Which operators carry a lower bound: 3 electrons in 3 orbitals of C₆⁻ as a trigonal prism with edges of 1.55 Å

C₆⁻, as a trigonal prism (4, 5, 6 above 1, 2, 3) with edges of 1.55 Å. We keep 3 electrons in 3 localized ROHF/6-31G orbitals of the doublet, and freeze the other 34. Filled in the mean field: 1 = p(C2) + p(C3) − p(C5) − p(C6). Half filled: 2 = sp(C2) − sp(C3) + sp(C5) − sp(C6). Empty: 3 = σ*(C3–C6).

Let a_p and b_p remove an up and a down electron from orbital p, and E_pq = a_p†a_q + b_p†b_q. Then H = Σ h_pq E_pq + ½ Σ (pq|rs) (E_pq E_rs − δ_qr E_ps) is defined by these rounded integrals, with h_pq = h_qp and (pq|rs) = (qp|rs) = (rs|pq). Any others are set to zero. That can drop small repulsion integrals, apart from their mean field, which we add to h. With that and the rounding, this H is only a model of the active space. Energies are in millihartree.
h11 = −1154, h22 = −805, h33 = −382
(11|11) = 414, (11|22) = 354, (11|33) = 416, (22|22) = 341, (22|33) = 361, (33|33) = 601
(12|12) = 63, (13|13) = 71, (23|23) = 38
(33|12) = 91, (33|13) = 3
(13|23) = 46

E₀ is the lowest energy of this finite-basis H for 3 electrons with total spin 1/2. ⟨H⟩ is linear in the moments γ_pq = ⟨E_pq⟩ and Γ(pq|rs) = ⟨E_pq E_rs⟩ − δ_qr γ_ps, the spin-free one- and two-electron reduced density matrices (RDMs). As H is real, we can take the state to be real, with γ_pq = γ_qp and Γ(pq|rs) = Γ(rs|pq) = Γ(qp|sr). Minimizing ⟨H⟩ over all values of the moments that meet a chosen set of necessary conditions is a semidefinite program, and gives a lower bound (the variational 2-RDM method, or bootstrap).

Our operators are the excitations E_pq, the triplet excitations M_pq = √6 b_p†a_q, the singlet pairs S_pq = b_q a_p + b_p a_q, the triplet pairs T_pq = √6 a_q a_p, the hole pairs S† and T†, and c_p = √2 a_p and c†. The square roots only clear fractions. Averaging a state over all directions of its spin leaves γ and Γ unchanged, so we always do so, for trial states too. Then γ and Γ determine the averages of our operators' products. Normal ordering gives
⟨E_pq†E_rs⟩ = δ_pr γ_qs + Γ(qp|rs)
⟨M_pq†M_rs⟩ = 3δ_pr γ_qs − Γ(qp|rs) − 2Γ(qs|rp)
⟨S_pq†S_rs⟩ = Γ(pr|qs) + Γ(ps|qr)
⟨T_pq†T_rs⟩ = Γ(pr|qs) − Γ(ps|qr)
For holes, add 2δ_pq w_rs + 2δ_rs w_pq − δ_ps w_rq − δ_rq w_ps to each Γ(pq|rs), where w = δ − γ.

The N-representability conditions that we impose are:
- Sum rules, two for the number of electrons and one for the total spin: R = Σ γ_pp − 3, R_pq = Σ_r Γ(pq|rr) − 2γ_pq and V = Σ Γ(pq|qp) are zero.
- Box bounds: 0 ≤ γ_pp ≤ 2, 0 ≤ Γ(pp|qq) ≤ 4, and any other γ is within ±1 and Γ within ±2.
- ⟨A†A⟩ ≥ 0 for each single operator A above.
- The square O†O has ⟨O†O⟩ ≥ 0 for every real combination O of the operators in a chosen basis, so that their moment matrix ⟨A†B⟩ is positive semidefinite. It has a block for each type of operator, and the constant 1 counts as type E. Complete blocks give the P (S, T), Q (S†, T†) and G (E, M) conditions.

This H is small enough to diagonalize, so we do that first. To make a trial state, we take the main kets of the exact lowest state, and optimize and round their amplitudes. This trial state, which we don't normalize, gives an upper bound. In its kets, pq creates the singlet pair a_p†b_q† + a_q†b_p†, pp creates a_p†b_p†, and a lone p creates a_p†.
ψ = 200|11 2⟩ − 9|33 2⟩ + 7|33 1⟩
Its energy is U ≈ −2058.604, and its correlation energy, counted from its first ket, is 4.6. The orbitals hold 1.99, 1.00 and 0.01 electrons. By the gap we mean U minus the lower bound, and by a gain or loss a rise or fall of the lower bound. We also use E₀ to judge our progress and decide when to stop.

We start with all 43 operators in the basis. The bound is then −2058.653, and the gap is 0.049. Adding the T1 and T2 conditions as well, ⟨O†O + OO†⟩ ≥ 0 for every cubic O, would leave 0.048. The question is which of our operators the bound needs, if we let the gap grow to a limit of about 0.74. Choices are made before rounding, and ties or very near ties are broken arbitrarily. Gains, losses and computed bounds follow from the rounded gaps, so a very small gain or loss shows as zero. Moments, matrix entries, weights and other diagnostics are each rounded from unrounded values, so they can disagree in the last digits, or show as zero when small. Numbers are computed in floating point unless they are called proved. Proved bounds are rounded outwards, and the windows between them come from the printed numbers, as do percentages. By the minimizer we mean the optimal moments, taken near their analytic centre if they aren't unique.

Leaving aside the smallest blocks:
block | operators | gap without it | gap with no other block
E | 10 | 0.049 | 12.62
M | 9 | 0.087 | 12.39
S | 6 | 1.072 | 197.9
S† | 6 | 3.88 | 120.8
T | 3 | 0.049 | 1083
T† | 3 | 0.069 | 1083

The dual solution is a certificate: it writes ⟨H⟩ as the bound plus nonnegative terms, such as weighted squares. A term's slack is its value in ψ, so the slacks add up to the gap and show where the bound, or ψ, falls short. In a tight certificate, an operator's square can therefore have a large weight only if the operator nearly annihilates ψ. A certificate's split into squares isn't unique, so squares that we quote in different places can come from different splits.

These are some of the certificate's main squares:
weight | operator | slack
259 | S33 + 0.07 S12 + 0.04 S11 + 0.04 S22 | 0.006
146 | M33 − 0.09 M11 − 0.07 M12 + … | 0.001
120 | E13 + 0.04 E31 + 0.03 E32 + … | 0.001
61 | M13 − 0.04 M31 − 0.03 M32 + … | 0.002
48 | S12† − 0.61 S22† − 0.53 S11† + … | 0.0004
31 | S13 + 0.83 S23 | 0.0002
2.6 | M11 + 0.75 M12 + … | 0.002
To see why S33 and S11 go together, note that S33|33 2⟩ = S11|11 2⟩. These kets have amplitudes −9 and 200 in ψ, so they cancel in S33 + 0.045 S11. Its square averages to 0.0049 in ψ, against 0.013 for S33 alone.
Since M12 puts an electron into the nearly full orbital 1, it nearly annihilates ψ, and its square averages to only 0.0061 there.
Note that E13|33 2⟩ = E31|11 2⟩. These kets have amplitudes −9 and 200 in ψ, so they cancel in E13 + 0.045 E31. Its square averages to 0.0012 in ψ, against 0.0053 for E13 alone.

We first remove the whole of blocks E, T, c and c†, which leaves a gap of 0.049. We then try removing each operator in turn, and drop M21, M22 and T12†, which add little. That leaves a gap of 0.050. From here we remove one operator at a time. Removing an operator is like adding an infinite ε to its diagonal entry in the moment matrix. As ε grows, the bound falls at the rate Z, the operator's diagonal entry in the certificate's Gram matrix. But Z shrinks as other operators take over, at first over the range r = −Z/(dZ/dε). So Zr is a rough guide to the loss. It is usually too low, and far too low if the others can't take over fully. One extra solve gives Z and r for every operator, from the interior-point solver's Hessian on the central path at a barrier weight of gap/200. The first time, we try every removal by solving again. After that we try the four with the least Zr, five at random, and those that lost least when last tried. We take the one that loses least, and the tables show it with a random sample of the others that we tried.

With 21 operators left, the gap is 0.050. We try 21 removals, and show 9.
operator | Z | r | Zr | loss
M11 | 1.8 | 0.00080 | 0.001 | 0.002
M12 | 1.0 | 0.0019 | 0.002 | 0.017
M33 | 113 | 0.000043 | 0.005 | 0.018
S11 | 0.48 | 2.4 | 1.2 | 0.417
S12 | 1.2 | 1.5 | 1.8 | 0.413
S11† | 15 | 0.010 | 0.15 | 13.57
S22† | 16 | 0.020 | 0.32 | 13.53
S33† | 0.0028 | 0.51 | 0.001 | 0.006
T13† | 47 | 0.0030 | 0.14 | 0.024
We remove M11. That makes S13 matter more: its loss rises from 0.040 to 0.074.

With 20 operators left, the gap is 0.052. We try 8 removals, and show 6.
operator | Z | r | Zr | loss
M13 | 95 | 0.010 | 1.0 | 0.101
M23 | 0.18 | 0.015 | 0.003 | 0.005
M31 | 0.18 | 2.3 | 0.41 | 0.101
S13 | 44 | 0.00080 | 0.035 | 0.074
S33† | 0.0031 | 0.60 | 0.002 | 0.009
T13† | 39 | 0.0090 | 0.35 | 0.026
We remove M23. That makes S33 matter more: its loss rises from 1.553 to 4.56.
The new minimizer has γ33 = 0.0061 (0.0065 in ψ) and Γ(12|33) = −0.0019 (−0.0031 in ψ; coefficient 182 in ⟨H⟩, counting every term with this moment). For A = M13, B = M23, C = M31 and D = M32,
⟨A†A⟩ = 3γ33 − 2Γ(11|33) − Γ(13|31) = 0.01477
⟨A†B⟩ = −2Γ(12|33) − Γ(13|32) = 0.00307, ⟨B†B⟩ = 3γ33 − 2Γ(22|33) − Γ(23|32) = 0.013
⟨A†C⟩ = −3Γ(13|13) = 0.2591, ⟨B†C⟩ = −3Γ(13|23) = 0.104, ⟨C†C⟩ = 3γ11 − 2Γ(11|33) − Γ(13|31) = 5.981
⟨A†D⟩ = −3Γ(13|23) = 0.1045, ⟨B†D⟩ = −3Γ(23|23) = 0.002, ⟨C†D⟩ = 3γ12 − 2Γ(12|33) − Γ(13|32) = 0.035, ⟨D†D⟩ = 3γ22 − 2Γ(22|33) − Γ(23|32) = 2.99
So O = A + 0.1B − 0.045C − 0.034D has ⟨O†O⟩ = −0.00019, against 0.00014 in ψ.

With 19 operators left, the gap is 0.057. We try 9 removals, and show 5.
operator | Z | r | Zr | loss
M12 | 0.54 | 0.017 | 0.009 | 0.015
S12 | 1.3 | 2.1 | 2.7 | 0.930
S13† | 156 | 0.0061 | 1.0 | 0.049
S22† | 15 | 0.060 | 0.90 | 15.38
S33† | 0.0055 | 0.42 | 0.002 | 0.010
We remove S33†, which puts a singlet pair into σ*(C3–C6).
The new minimizer has Γ(12|12) = −0.0029 (0.0000 in ψ; coefficient 63 in ⟨H⟩). For A = S11†, B = S22† and C = S33†,
⟨A†A⟩ = 4 − 4γ11 + 2Γ(11|11) = 0.0100
⟨A†B⟩ = 2Γ(12|12) = −0.0058, ⟨B†B⟩ = 4 − 4γ22 + 2Γ(22|22) = 0.0070
⟨A†C⟩ = 2Γ(13|13) = −0.175, ⟨B†C⟩ = 2Γ(23|23) = −0.001, ⟨C†C⟩ = 4 − 4γ33 + 2Γ(33|33) = 3.99
So O = A + 0.7B + 0.04C has ⟨O†O⟩ = −0.0024, against 0.0025 in ψ.

With 18 operators left, the gap is 0.067. We try 12 removals, and show 6.
operator | Z | r | Zr | loss
M12 | 0.73 | 0.046 | 0.034 | 0.056
S22 | 0.48 | 0.0070 | 0.003 | 75.9
S23 | 26 | 0.021 | 0.55 | 0.111
S11† | 15 | 3.1 | 47 | 16.35
S13† | 160 | 0.0091 | 1.5 | 0.059
T13† | 36 | 0.016 | 0.58 | 0.026
We remove T13†. That makes S23† matter more: its loss rises from 0.059 to 0.112.
The new minimizer has γ12 = 0.019 (−0.002 in ψ; coefficient 0 in ⟨H⟩). For A = T13† and B = T23†,
⟨A†A⟩ = 6 − 3γ11 − 3γ33 + Γ(11|33) − Γ(13|31) = 0
⟨A†B⟩ = −3γ12 + Γ(12|33) − Γ(13|32) = −0.059, ⟨B†B⟩ = 6 − 3γ22 − 3γ33 + Γ(22|33) − Γ(23|32) = 2.99
So O = A + 0.02B has ⟨O†O⟩ = −0.0012, against 0.0012 in ψ.

Next we remove T23†, which leaves a gap of 0.093.

With 16 operators left, the gap is 0.093. We try 9 removals, and show 7.
operator | Z | r | Zr | loss
M12 | 0.70 | 0.036 | 0.025 | 0.058
M33 | 141 | 0.00062 | 0.087 | 0.058
S22 | 1.1 | 0.0013 | 0.001 | 76.0
S11† | 15 | 2.2 | 33 | 16.33
S12† | 51 | 0.038 | 1.9 | 1.052
S13† | 161 | 0.028 | 4.5 | 0.112
S23† | 0.065 | 6.0 | 0.39 | 0.112
We remove M12.
The new minimizer has Γ(13|32) = −0.002 (0.002 in ψ; coefficient 92 in ⟨H⟩). For A = M33 and B = M12,
⟨A†A⟩ = 3γ33 − 3Γ(33|33) = 0
⟨A†B⟩ = −Γ(12|33) − 2Γ(13|32) = 0.0041, ⟨B†B⟩ = 3γ22 − 2Γ(11|22) − Γ(12|21) = 0.010
So O = A − 0.3B has ⟨O†O⟩ = −0.0016, against 0.00054 in ψ.

Next we remove M33, which leaves a gap of 0.152.

With 14 operators left, the gap is 0.152. We try 9 removals, and show 8.
operator | Z | r | Zr | loss
M32 | 0.13 | 1.3 | 0.17 | 0.314
S22 | 1.6 | 0.0010 | 0.002 | 75.9
S23 | 31 | 0.0092 | 0.29 | 25.96
S11† | 15 | 0.079 | 1.2 | 122.2
S12† | 45 | 0.0030 | 0.14 | 122.1
S13† | 142 | 0.020 | 2.8 | 0.118
S22† | 16 | 0.039 | 0.62 | 56.2
S23† | 0.075 | 2.8 | 0.21 | 0.116
We remove S23†.
The new minimizer has Γ(12|13) = −0.05 (0.00 in ψ; coefficient 0 in ⟨H⟩) and Γ(12|12) = −0.005 (0.000 in ψ; coefficient 63 in ⟨H⟩). For A = S11†, B = S22† and C = S23†,
⟨A†A⟩ = 4 − 4γ11 + 2Γ(11|11) = 0.011
⟨A†B⟩ = 2Γ(12|12) = −0.0096, ⟨B†B⟩ = 4 − 4γ22 + 2Γ(22|22) = 0.009
⟨A†C⟩ = 2Γ(12|13) = −0.096, ⟨B†C⟩ = −2γ23 + 2Γ(22|23) = −0.012, ⟨C†C⟩ = 2 − γ22 − γ33 + Γ(22|33) + Γ(23|32) = 1.00
So O = A + 0.7B + 0.1C has ⟨O†O⟩ = −0.0089, against 0.020 in ψ.

With 13 operators left, the gap is 0.268. We try 9 removals.
operator | Z | r | Zr | loss
M31 | 0.22 | 2.6 | 0.57 | 0.405
M32 | 0.15 | 1.2 | 0.18 | 0.302
S11 | 0.45 | 1.9 | 0.86 | 0.788
S13 | 65 | 0.0031 | 0.20 | 196.5
S22 | 27 | 0.024 | 0.65 | 79.3
S23 | 35 | 0.0055 | 0.19 | 184.5
S33 | 234 | 0.011 | 2.6 | 88.7
S12† | 49 | 0.0011 | 0.054 | 181.1
S13† | 64 | 0.000058 | 0.004 | 0.002
We remove S13†.
The new minimizer has Γ(11|13) = 0.028 (0.000 in ψ; coefficient 0 in ⟨H⟩), γ11 = 1.995, γ13 = 0.003, γ33 = 0.007, Γ(11|11) = 1.995, Γ(11|33) = 0.003 and Γ(13|31) = −0.001. For O = S13† − 0.9 S11†,
⟨O†O⟩ = [2 − γ11 − γ33 + Γ(11|33) + Γ(13|31)] + 0.81[4 − 4γ11 + 2Γ(11|11)] − 1.8[2Γ(11|13) − 2γ13] = 0.000 + 0.008 − 0.090 = −0.082, against 0.0065 in ψ.

With 12 operators left, the gap is 0.270. We try 10 removals, and show 7.
operator | Z | r | Zr | loss
M13 | 113 | 0.0071 | 0.80 | 0.406
M31 | 0.22 | 2.6 | 0.57 | 0.406
M32 | 0.15 | 1.2 | 0.18 | 0.303
S13 | 66 | 0.0031 | 0.20 | 196.5
S11† | 16 | 0.058 | 0.93 | 123.9
S12† | 48 | 0.0011 | 0.053 | 181.1
S22† | 15 | 0.040 | 0.60 | 119.2
We remove M32. That makes S33 matter more: its loss rises from 88.7 to 269.8.
The new minimizer has Γ(11|33) = 0.006 (0.002 in ψ). For A = M13, B = M31 and C = M32,
⟨A†A⟩ = 3γ33 − 2Γ(11|33) − Γ(13|31) = 0.0137
⟨A†B⟩ = −3Γ(13|13) = 0.286, ⟨B†B⟩ = 3γ11 − 2Γ(11|33) − Γ(13|31) = 5.98
⟨A†C⟩ = −3Γ(13|23) = 0.120, ⟨B†C⟩ = 3γ12 − 2Γ(12|33) − Γ(13|32) = 0.12, ⟨C†C⟩ = 3γ22 − 2Γ(22|33) − Γ(23|32) = 2.99
So O = A − 0.05B − 0.04C has ⟨O†O⟩ = −0.0043, against 0.00022 in ψ.

With 11 operators left, the gap is 0.573. We try 9 removals, and show 6.
operator | Z | r | Zr | loss
M13 | 45 | 0.0063 | 0.28 | 0.103
M31 | 0.11 | 1.8 | 0.20 | 0.103
S11 | 0.68 | 3.4 | 2.3 | 3.10
S12 | 1.9 | 9.0 | 17 | 181.8
S13 | 32 | 0.021 | 0.67 | 196.2
S22 | 23 | 0.021 | 0.48 | 79.0
We remove M13. That makes S11 matter more: its loss rises from 3.10 to 138.2.
The new minimizer has Γ(11|33) = 0.007 (0.002 in ψ) and Γ(13|13) = −0.104 (−0.090 in ψ; coefficient 71 in ⟨H⟩). For A = M13 and B = M31,
⟨A†A⟩ = 3γ33 − 2Γ(11|33) − Γ(13|31) = 0.0126
⟨A†B⟩ = −3Γ(13|13) = 0.311, ⟨B†B⟩ = 3γ11 − 2Γ(11|33) − Γ(13|31) = 5.98
So O = A − 0.05B has ⟨O†O⟩ = −0.0036, against 0.0038 in ψ.

Next we remove M31, which leaves a gap of 0.676.

Every removal that we try now would take the gap past our limit, so we stop. A check of all the removals shows that the cheapest, of S22, would raise it to 81.2. We end with these 9 operators, for which the bound is −2059.280 and the gap is 0.676:
Complete blocks: S
Block S†: S11†, S12†, S22†

Losses don't add. Two operators that can stand in for each other lose more together than the sum, and two that need each other lose less. We try all 29 pairs that share an orbital or a block. These are the three that lose most relative to the sum, the two that lose least, and three more at random:
A | B | without A | without B | without both
S11 | S11† | 138.2 | 126.9 | 444
S12 | S22 | 182.3 | 80.5 | 258.3
S12 | S11† | 182.3 | 126.9 | 375
S13 | S23 | 196.2 | 184.2 | 196.2
S13 | S33 | 196.2 | 408 | 592
S22 | S22† | 80.5 | 118.9 | 381
S23 | S12† | 184.2 | 184.1 | 552
S11† | S12† | 126.9 | 184.1 | 197.2

For comparison, a greedy search upwards from an empty basis picks these, with the gap after each: M13 and M23 → 537; M31 → 229.4; M32 → 151.4; S11† and S22† → 25.91; M33 → 13.91; S22 and S33 → 7.87.

For a proof in whole numbers, we take the conditions that we chose, and leave out operators or split blocks wherever that loses little. We then search for whole numbers near their sum-of-squares certificate for 40⟨H⟩, by lattice reduction and simulated annealing, having found nothing good enough for 10⟨H⟩ or 20⟨H⟩. Each Gram matrix Z below is given by its lower triangle. It is positive semidefinite, since in Gaussian elimination every pivot is positive, and so Σ Z_AB ⟨A†B⟩ ≥ 0.

S33: 13839
S23: 0 3734
S13: 60 1840 1048
S22: 380 0 0 1003
S12: 920 0 0 −46 67
S11: 710 0 0 39 46 37
Pivots: 13839, 3734, 141, 993, 0.60, 0.10

S12†: 1821
S11†: −946 956
S22†: −854 591 449
Pivots: 1821, 465, 1.8

Single squares, with |O|² = O†O: 2846|E12|² + 6261|M33|² + 4006|S13†|²
Sum rules: −21687 R + 7401 R11 + 3600 R12 + 4871 R22 + 4185 R33 − 1107 V
Subtract the averages of all these from 40⟨H⟩. For example, these coefficients of 40⟨H⟩ split as follows:
Γ(12|21): 2520 = 2846 (single squares) + 67 (S) + 1821 (S†) − 2214 (sum rules)
Γ(12|33): 7280 = 3680 (S) + 3600 (sum rules)
Γ(13|13): 2840 = 2840 (S)
Γ(13|23): 3680 = 3680 (S)
Γ(13|31): 2840 = 4006 (single squares) + 1048 (S) − 2214 (sum rules)
Γ(13|32): 3680 = 3680 (S)
The remainder is −82335 − 20γ11 + 152Γ(22|22) + 1650Γ(22|33) + 47Γ(33|33), which by the box bounds is at least −82375.
So E₀ ≥ −82375/40. The computed bound was −2059.280, so this shorter proof gives up 0.095.

With the trial state, we have proved −2059.375 ≤ E₀ ≤ −2058.604, a window of 0.771, or 17% of ψ's correlation energy. Our earlier diagonalization gave E₀ ≈ −2058.652, so the lower bound is off by 0.723 and the upper by 0.048.